Testing seven moments of four fermion modes

The c are fermion operators, and n = c†c. Does any state have these means?
  (a) ⟨n₁⟩ = 0.8, ⟨n₃⟩ = 0.1, ⟨n₄⟩ = 0.5, ⟨n₁n₂⟩ = 0.4, ⟨n₁n₄⟩ = 0.4, ⟨n₂n₄⟩ = 0.1, ⟨n₃c†₂c₄⟩ = 0
  (b) ⟨n₁⟩ = 0.7, ⟨n₃⟩ = 0.45, ⟨n₄⟩ = 0.3, ⟨n₁n₂⟩ = 0.45, ⟨n₁n₄⟩ = 0.05, ⟨n₂n₄⟩ = 0.05, ⟨n₃c†₂c₄⟩ = −0.1
  (c) ⟨n₁⟩ = 0.5, ⟨n₃⟩ = 0.6, ⟨n₄⟩ = 0.1, ⟨n₁n₂⟩ = 0.4, ⟨n₁n₄⟩ = 0, ⟨n₂n₄⟩ = 0, ⟨n₃c†₂c₄⟩ = 0.2
  (d) ⟨n₁⟩ = 0.16, ⟨n₃⟩ = 0.8, ⟨n₄⟩ = 0.36, ⟨n₁n₂⟩ = 0, ⟨n₁n₄⟩ = 0.16, ⟨n₂n₄⟩ = 0.04, ⟨n₃c†₂c₄⟩ = 0.32

(a) For A = x₁·c†₁c₄c₂ + x₂·n₃c₁ + x₃·c†₄c₂c₁ with real x, every state has ⟨A†A + AA†⟩ = xᵀMx ≥ 0 (the T2 condition). Here Mᵢⱼ is the real part of ⟨Oᵢ†Oⱼ + OⱼOᵢ†⟩, for the operators O in A. The given means are real, so the adjoint of each operator has the same mean:
  M₁₁ = ⟨n₁⟩ − ⟨n₁n₂⟩ − ⟨n₁n₄⟩ + ⟨n₂n₄⟩; M₁₂ = 0; M₁₃ = 0
  M₂₂ = ⟨n₃⟩; M₂₃ = ⟨n₃c†₂c₄⟩
  M₃₃ = ⟨n₄⟩ + ⟨n₁n₂⟩ − ⟨n₁n₄⟩ − ⟨n₂n₄⟩
With the given numbers, M = [[0.1, 0, 0], [0, 0.1, 0], [0, 0, 0.4]]. No principal 2 × 2 minor is negative. Completing squares,
  10xᵀMx = x₁² + x₂² + 4x₃².

No square has a negative coefficient, which proves nothing by itself. But the means are those of 2|1100⟩ − 2|1001⟩ + |0110⟩ + |0101⟩ (created in the order of the modes), of squared norm 10.

(b) With the given numbers, M = [[0.25, 0, 0], [0, 0.45, −0.1], [0, −0.1, 0.65]]. Completing squares,
  20xᵀMx = 5x₁² + (1/9)(9x₂ − 2x₃)² + (113/9)x₃².

The means pass, and are those of 3|1100⟩ + 2|1010⟩ + |1001⟩ − |0110⟩ + |0101⟩ − 2|0011⟩, of squared norm 20.

(c) With the given numbers, M = [[0.1, 0, 0], [0, 0.6, 0.2], [0, 0.2, 0.5]]. Completing squares,
  10xᵀMx = x₁² + (2/3)(3x₂ + x₃)² + (13/3)x₃².

The means pass, and are those of −2|1100⟩ − |1010⟩ + 2|0110⟩ − |0011⟩, of squared norm 10.

(d) With the given numbers, M = [[0.04, 0, 0], [0, 0.8, 0.32], [0, 0.32, 0.16]]. Completing squares,
  25xᵀMx = x₁² + 4(2x₂ + x₃)² + 4x₂².

The means pass, and are those of 2|1001⟩ + 4|0110⟩ + |0101⟩ − 2|0011⟩, of squared norm 25.